Order of two Bloch levels at Γ in a tetragonal lattice with space group P4/m

A particle in the infinite continuum has H = −∇² + V, with

V = 4 C₁ + C₂
C₁ = cos x cos y cos z
C₂ = cos(2x + y) + cos(x − 2y)

The coordinates are the phases bᵢ·r of the cell's reciprocal basis, so ∇² = ∂x² + ∂y² + 0.75∂z², with energies in units of ħ²b₁²/2m. Reciprocal vectors G = (h, j, l) have integer entries, and |G|² = h² + j² + 0.75l².

At Bloch vector k = (0, 0, 0), sector A is even under (x, y, z) → (−x, −y, −z) and (−y, x, −z). Sector B is odd under (−x, −y, −z) and (−y, x, −z). Bound their lowest levels, E_A and E_B, and Δ = E_B − E_A.

Bounds are rounded outwards (lower ones down, upper ones up). Percentages and bounds on Δ come from the printed numbers.

Term by term, V ≥ v = −(4×1 + 1×2) = −6.

Sector A has symmetrized waves of kinetic energy 0, 0.75, 1, …, of which twelve are needed.

function | kinetic energy t | mean square
f₁ = 1 | 0 | 1
f₂ = cos x cos z + cos y cos z | 1.75 | 1/2
f₃ = cos x cos y cos z | 2.75 | 1/8
f₄ = cos 2z | 3 | 1/2
f₅ = cos 2x + cos 2y | 4 | 1
f₆ = cos(2x + y) + cos(x − 2y) | 5 | 1
f₇ = cos(2x − y) cos z + cos(x + 2y) cos z | 5.75 | 1/2
f₈ = cos 2x cos 2z + cos 2y cos 2z | 7 | 1/2
f₉ = cos 2x cos 2y | 8 | 1/4
f₁₀ = cos 3x cos z + cos 3y cos z | 9.75 | 1/2
f₁₁ = cos 2x cos 2y cos 2z | 11 | 1/8
f₁₂ = cos(3x + 2y) cos z + cos(2x − 3y) cos z | 13.75 | 1/2

C₁f₁ = f₃
C₂f₁ = f₆
Vf₁ = 4 f₃ + f₆
C₁f₃ = (1/8) f₁ + (1/8) f₄ + (1/8) f₅ + (1/8) f₈ + (1/8) f₉ + (1/8) f₁₁
C₂f₃ = (1/4) f₂ + (1/4) f₇ + (1/4) f₁₀ + (1/4) f₁₂
Vf₃ = 0.5 f₁ + 0.25 f₂ + 0.5 f₄ + 0.5 f₅ + 0.25 f₇ + 0.5 f₈ + 0.5 f₉ + 0.25 f₁₀ + 0.5 f₁₁ + 0.25 f₁₂

So f₁ has energy θ = 0, and squared couplings (after normalization) w₃ = 4²/8 = 2 and w₆ = 1² = 1. Orthogonal to f₁ and f₃, H ≥ t + v ≥ 0.75 − 6 = −5.25. So E = −5.26 is a lower bound if the Schur complement of H − E on f₁ and f₃ is nonnegative. Each other function lowers that by at most the product of its couplings over t + v − E, which leaves [[a, b], [b, c]], with
a = 5.26 − 1/4.26 ≥ 5.025
c = 1.00125 − 0.03125/1.01 − 0.125/2.26 − 0.25/3.26 − 0.03125/5.01 − 0.125/6.26 − 0.0625/7.26 − 0.03125/9.01 − 0.03125/10.26 − 0.03125/13.01 ≥ 0.794
b = 0.5
As a > 0 and ac ≥ b², E_A ≥ −5.26. From above, f₁ + u f₃ has energy (u + 0.34375 u²)/(1 + 0.125 u²), and u = −1.2 gives E_A ≤ −0.59.

Sector B starts at t = 0.75, 1.75, 2.75, …, of which twelve are needed.

function | t | mean square
g₁ = sin z | 0.75 | 1/2
g₂ = cos x sin 2z + cos y sin 2z | 4 | 1/2
g₃ = cos 2x sin z + cos 2y sin z | 4.75 | 1/2
g₄ = cos x cos y sin 2z | 5 | 1/8
g₅ = cos(2x + y) sin z + cos(x − 2y) sin z | 5.75 | 1/2
g₆ = sin 3z | 6.75 | 1/2
g₇ = cos(2x − y) sin 2z + cos(x + 2y) sin 2z | 8 | 1/2
g₈ = cos 2x cos 2y sin z | 8.75 | 1/8
g₉ = cos 2x sin 3z + cos 2y sin 3z | 10.75 | 1/2
g₁₀ = cos 3x sin 2z + cos 3y sin 2z | 12 | 1/2
g₁₁ = cos 2x cos 2y sin 3z | 14.75 | 1/8
g₁₂ = cos(3x + 2y) sin 2z + cos(2x − 3y) sin 2z | 16 | 1/2

C₁g₁ = (1/2) g₄
C₂g₁ = g₅
Vg₁ = 2 g₄ + g₅
C₁g₄ = (1/8) g₁ + (1/8) g₃ + (1/8) g₆ + (1/8) g₈ + (1/8) g₉ + (1/8) g₁₁
C₂g₄ = (1/4) g₂ + (1/4) g₇ + (1/4) g₁₀ + (1/4) g₁₂
Vg₄ = 0.5 g₁ + 0.25 g₂ + 0.5 g₃ + 0.5 g₆ + 0.25 g₇ + 0.5 g₈ + 0.5 g₉ + 0.25 g₁₀ + 0.5 g₁₁ + 0.25 g₁₂

Here θ = 0.75, and w₄ = 2²/4 = 1 and w₅ = 1² = 1. Keeping g₁ and g₄, with E = −4.26 below 1.75 − 6:
a = 5.01 − 1/4.01 ≥ 4.76
c = 2.315 − 0.0625/2.26 − 0.25/3.01 − 0.25/5.01 − 0.0625/6.26 − 0.0625/7.01 − 0.25/9.01 − 0.0625/10.26 − 0.0625/13.01 − 0.0625/14.26 ≥ 2.092
b = 0.5
As a > 0 and ac ≥ b², E_B ≥ −4.26. From above, g₁ + u g₄ has energy (0.75 + u + 1.25 u²)/(1 + 0.25 u²), and u = −0.45 gives E_B ≤ 0.53.

So far −3.67 ≤ Δ ≤ 5.79, which leaves the order open. Now let P project on a sector's n functions of least kinetic energy, listed above or not. Ritz's upper bound ignores the rest. Schur's lower bound keeps the couplings to them, but lowers V to −6 among them. Aronszajn's lowers W = V + 6 ≥ 0 to WP(PWP)⁻¹PW, and also bounds the second level, which Temple's inequality needs.

sector | n | Ritz (upper) | Schur | Aronszajn | Temple | (upper − best lower)/splitting | time
A | 1 | 0.00 | −5.26 | −5.26 | no bound | 335% | 5 ms
A | 3 | 0.00 | −4.71 | −4.30 | no bound | 274% | 5 ms
A | 7 | −0.68 | −2.85 | −2.38 | no bound | 108% | 5 ms
A | 16 | −1.12 | −1.50 | −1.43 | −7.93 | 20% | 6 ms
A | 40 | −1.283 | −1.309 | −1.307 | −1.854 | 1.5% | 11 ms
A | 91 | −1.30030 | −1.30069 | −1.30067 | −1.31872 | 0.024% | 24 ms
A | 204 | −1.30061889 | −1.30061964 | −1.30061963 | −1.30068520 | 4.7×10⁻⁵% | 91 ms
B | 1 | 0.75 | −4.26 | −4.26 | no bound | 320% | 5 ms
B | 3 | 0.75 | −3.19 | −3.01 | no bound | 240% | 5 ms
B | 7 | 0.51 | −1.01 | −0.84 | no bound | 86% | 5 ms
B | 16 | 0.296 | 0.238 | 0.245 | −0.377 | 3.3% | 6 ms
B | 36 | 0.2692 | 0.2667 | 0.2669 | 0.2094 | 0.15% | 9 ms
B | 80 | 0.267475 | 0.267431 | 0.267432 | 0.265415 | 0.0027% | 20 ms
B | 176 | 0.26743889 | 0.26743878 | 0.26743878 | 0.26743089 | 7.0×10⁻⁶% | 68 ms

Hence 1.56805767 ≤ Δ ≤ 1.56805852, and A is lower. Among all the levels at this k (uncertified), E_A is band 1 and E_B is band 5.

First-order perturbation theory gives Δ = 0.75. Second order gives 0 − 2/2.75 − 1/5 ≈ −0.927 for A, which is provably too high, by about 24% of |Δ|. For B it gives 0.75 − 1/4.25 − 1/5 ≈ 0.315, which is provably too high, by about 3.0% of |Δ|.

Against E_A ≈ −1.301, at n = 7 the Ritz value, −0.682, is 0.619 too high and the Schur bound, −2.847, is 1.546 too low. The omitted part of the state has mean kinetic energy 5.5 and mean potential −2.2 (uncertified), where the bound assumes −6. Giving every omitted function the least of their kinetic energies, 4, makes the Schur bound −3.411, which multiplies its error by 1.4.